Counting the bound states of a Hulthén potential with exponential terms

(a) A particle in three dimensions has H = −∇² + V with V = −4/(e^r − 1) + e^(−2r) (ħ²/2m = 1). How many levels E₀ < E₁ < … lie below the continuum among s states? Also enclose the highest of them.
(b) As in (a), with V = −6/(e^r − 1) + e^(−2r).

Bounds are rounded outwards (lower ones down, upper ones up). Gaps and percentages come from the rounded numbers as printed.

(a) All levels below are those among s states. On u = rψ, with u(0) = 0, H acts as −u″ + Vu. Put z = 1 − e^(−r) ∈ (0, 1), so that z′ = 1 − z and V = −4/z + 5 − 2z + z². The continuum starts at 0, which is also the min–max value of any level that doesn't exist.

The Hulthén potential V₀ = −4/z has levels eₙ = −(4 + (n + 1)²)²/(2n + 2)² while (n + 1)² < 4, and a continuum from −4. Since
  V − V₀ − 4 = 1 − 2z + z² = (1 − z)² ≥ 0
min–max gives E₁ ≥ −4 + 4 = 0. So there is at most one level among s states.

The state u = z e^(−ar) has ⟨zⁿ⁺¹⟩/⟨zⁿ⟩ = (n + 3)/(2a + n + 3), and kinetic energy a(a + 1). So ⟨H⟩ = a(a + 1) − 4(a + 1) + 5 − 6/(2a + 3) + 6/((a + 2)(2a + 3)), which has a minimum near a = 1.42, and a = 3/2 gives E₀ ≤ 15/4 − 10 + 5 − 1 + 2/7 = −55/28 < −1.964. That is below 0, so the count among s states is exactly one.

For real W(r), integrating ‖u′ + Wu‖² by parts gives H = A†A + U, with A = d/dr + W and U = V + W′ − W² (it is enough to treat u that vanish near r = 0). As A†A ≥ 0, E₀ ≥ inf U, and a number lies under U if the difference can be written with no negative term. With W = a/z + b, U = −(a² + a)/z² + (−2ab + a − 4)/z + 5 − b² − 2z + z², and inf U is largest near a = −0.977 and b = 2.39. For W = 12/5 − 49/(50z),
  W′ = 49/(50z²) − 49/(50z) and W² = 2401/(2500z²) − 588/(125z) + 144/25
  U = 49/(2500z²) − 69/(250z) − 19/25 − 2z + z²
  z²(U + 51/25) = 49/2500 − 69z/250 + 32z²/25 − 2z³ + z⁴ = (z − 1/6)²[(z − 5/6)² + 1/450] + 67/270000 + 17z/6750 ≥ 0
so E₀ ≥ −51/25 = −2.04.

So −2.040 ≤ E₀ ≤ −1.964, a gap of 3.9% of its binding energy. Numerically (uncertified) E₀ ≈ −1.9709. On the same scale the lower bound misses it by 3.5%, and the upper by 0.35%.

(b) Put z = 1 − e^(−r) ∈ (0, 1), so that z′ = 1 − z and V = −6/z + 7 − 2z + z².

The Hulthén potential V₀ = −9/z has levels eₙ = −(9 + (n + 1)²)²/(2n + 2)² while (n + 1)² < 9, and a continuum from −9. Since
  z(V − V₀ − 9) = 3 − 2z − 2z² + z³ = (1 − z)[z(1 − z) + 3] ≥ 0
min–max gives E₂ ≥ −9 + 9 = 0. So there are at most two levels among s states.

Take φ = z e^(−r/2) and the orthogonal χ = (z − 3/4)φ. Matrix elements are taken as (g, Hh) = ∫(g′h′ + Vgh). Averaging over the normalized φ², ⟨zⁿ⁺¹⟩/⟨zⁿ⟩ = (n + 3)/(n + 4), so ⟨1/z²⟩ = 3, ⟨1/z⟩ = 3/2, ⟨z⟩ = 3/4, ⟨z²⟩ = 3/5, ⟨z³⟩ = 1/2 and ⟨z⁴⟩ = 3/7. Then
  (φ, Hφ) = ⟨1/z² − 9/z + 37/4 − 2z + z²⟩ = 3 − 27/2 + 37/4 − 3/2 + 3/5 = −43/20
  (φ, Hχ) = ⟨−3/(4z²) + 35/(4z) − 295/16 + 49z/4 − 11z²/4 + z³⟩ = −9/4 + 105/8 − 295/16 + 147/16 − 33/20 + 1/2 = 19/40
  (χ, Hχ) = ⟨9/(16z²) − 129/(16z) + 1693/64 − 133z/4 + 269z²/16 − 7z³/2 + z⁴⟩ = 27/16 − 387/32 + 1693/64 − 399/16 + 807/80 − 7/4 + 3/7 = −279/2240
  ‖χ‖² = ⟨9/16 − 3z/2 + z²⟩ = 9/16 − 9/8 + 3/5 = 3/80
The Ritz values solve (E + 43/20)(E + 93/28) = 361/60, so E₀ ≤ −383/140 − √((41/70)² + 361/60) < −5.2575 and E₁ ≤ −383/140 + √((41/70)² + 361/60) < −0.2138. That is below 0, so the count among s states is exactly two.

The Hulthén potential V₀ = −6/z has levels eₙ = −(6 + (n + 1)²)²/(2n + 2)² while (n + 1)² < 6, and a continuum from −6. Since
  V − V₀ − 6 = 1 − 2z + z² = (1 − z)² ≥ 0
min–max gives E₁ ≥ −25/4 + 6 = −1/4.

So −0.2500 ≤ E₁ ≤ −0.2138, a gap of 17% of its binding energy. Numerically (uncertified) E₁ ≈ −0.21587. On the same scale the lower bound misses it by 16%, and the upper by 0.96%.